Free energy of the Potts lattice gas on the bilayer square lattice

The infinite bilayer square lattice has sites A and B in each cell (x,y). The bonds are A–A(1,0), A–A(0,1), A–B, B–B(1,0), B–B(0,1) and their translates, where a bare letter means cell 0. Each site is empty (0, with n = 0) or holds a particle a, b or c (n = 1). sᵢⱼ is 1 for two particles of the same species and otherwise 0. The Boltzmann weight has a factor (3/2)^sᵢⱼ for each bond and 4^nᵢ for each site. Z sums these weights on a box of N sites with free boundaries. Bound p = lim (ln Z)/N, which is −βf per site.

Bounds are rounded outwards (lower ones down, upper ones up). Gaps and percentages come from the printed numbers, unless stated otherwise.

Give the states 0, a, b, c independent probabilities (1/22, 7/22, 7/22, 7/22) on every site. By Gibbs–Bogoliubov, p is at least any state's entropy plus its mean log weight, here 1.2336 + 0.7593 ln(3/2) + (21/22) ln 4, so p ≥ 2.8647.

Order the sites by y, then x, then letter, and write the weight as a product of one factor W per site, which depends on that site and on a few earlier ones, its shield. Summing over the last site turns its W into a number R(shield), and so on backwards, so each site multiplies Z by between min R and max R. Moving a positive factor from some sites in one W to their translates in another leaves p unchanged, and can make R more even. Each site is numbered 0, and its shield 1, 2, … is the first k of its list, but always includes those before the semicolon, with which it interacts.
A: A(−1,0), A(0,−1); B(−1,0), A(1,−1), B(0,−1), B(1,−1), A(2,−1)
B: A, B(−1,0), B(0,−1); B(1,−1), B(2,−1), A(1,−1), A(−1,0)
Shield states are listed up to permuting the species.

With nothing moved, only the sites that interact with site 0 matter.
A: W = (3/2)^(s₀₁ + s₀₂) · 4^n₀, so R(00) = 1 + 3×4 = 13, R(0a) = R(a0) = 1 + 6 + 2×4 = 15, R(aa) = 1 + 9 + 2×4 = 18, R(ab) = 1 + 2×6 + 4 = 17.
B: W = (3/2)^(s₀₁ + s₀₂ + s₀₃) · 4^n₀, so R(000) = 1 + 3×4 = 13, R(00a) = R(0a0) = R(a00) = 15, R(0aa) = R(a0a) = R(aa0) = 18, R(0ab) = R(a0b) = R(ab0) = 17, R(aaa) = 1 + 27/2 + 2×4 = 45/2, R(aab) = R(aba) = R(abb) = 20, R(abc) = 19.
Hence 13 × 13 ≤ e^(2p) ≤ 18 × 45/2, and 2.564 ≤ p ≤ 3.002.

At k = 2, move factors from 1 of A to 0 of A; 2 of A to 0 of A; 1 of B to 0 of A; 2 of B to 0 of B and 3 of B to 0 of B.
A: W = (3/2)^(s₀₁ + s₀₂) · 4^n₀ · (7/6)^(2n₀ − n₁ − n₂) · (6/5)^n₀, so R(00) = 1 + 3×98/15 = 103/5, R(0a) = R(a0) = 6/7 + 42/5 + 2×28/5 = 716/35, R(aa) = 36/49 + 54/5 + 2×24/5 = 5178/245, R(ab) = 36/49 + 2×36/5 + 24/5 = 4884/245.
B: W = (3/2)^(s₀₁ + s₀₂ + s₀₃) · 4^n₀ · (5/6)^n₁ · (7/6)^(2n₀ − n₂ − n₃), so R(000) = 17.33, R(00a) = R(0a0) = 17.19, R(0aa) = 17.73, R(0ab) = 16.73, R(a00) = 16.71, R(a0a) = R(aa0) = 17.24, R(a0b) = R(ab0) = 16.27, R(aaa) = 0.612 + 11.250 + 2×3.333 ≈ 18.53, R(aab) = R(aba) = R(abb) = 16.45, R(abc) = 0.61 + 3×5.00 = 15.61.
Hence, rounding outwards, 4884/245 × 15.61 ≤ e^(2p) ≤ 5178/245 × 18.53, and 2.870 ≤ p ≤ 2.986.

Next, arbitrary moved factors are optimized for each side separately, the lower one by a local search. The upper bound is then the Markov entropy decomposition, which replaces the entropy per site by that of a site given its shield. Gaps are relative to Δ = p − 2.6161, the gain over uniformly random states, which is 0.295 at the midpoint of the best bounds.
k | shield states | p ≥ | p ≤ | gap/Δ | time
2 | 20 | 2.873 | 2.984 | 38% | 0.2 s
3 | 30 | 2.880 | 2.950 | 24% | 0.2 s
4 | 102 | 2.895 | 2.937 | 14% | 0.3 s
5 | 374 | 2.904 | 2.919 | 5.1% | 0.5 s
6 | 1,430 | 2.9076 | 2.9142 | 2.2% | 2 s
7 | 5,590 | 2.9087 | 2.9128 | 1.4% | 11 s

Adding B(0,−1) for A and B(2,−1) for B at k = 5 divides the gap by 2.8, while adding B(−1,0) for A at k = 3 removes 37% of it. The Bethe approximation, 2.9087, is not excluded by the bounds. At k = 5, the upper bound is 3.002 with nothing moved, 2.984 with one-site factors, 2.922 with pairs and 2.919 with triples, as with all factors. Leaving one site that doesn't interact with site 0 out of a k = 5 shield raises the unrounded upper bound by these shares of Δ: for A, B(−1,0) 4.5%, A(1,−1) 4.0%, B(0,−1) 5.2%; for B, B(1,−1) 4.4%, B(2,−1) 0.20%.

The local distribution that attains the k = 7 upper bound has, uncertified, ⟨sᵢⱼ⟩ = 0.415 and ⟨nᵢ⟩ = 0.962, against 0.304 and 0.955 in the product state. With the weight 4^(nᵢ) changed to w^(nᵢ), w = 10/3 gives p ≤ 2.7380 and w = 24/5 gives p ≤ 3.0889. As p is convex in ln w, with slope ⟨nᵢ⟩, chords to p ≥ 2.9087 prove 0.936 ≤ ⟨nᵢ⟩ ≤ 0.989, averaged over sites.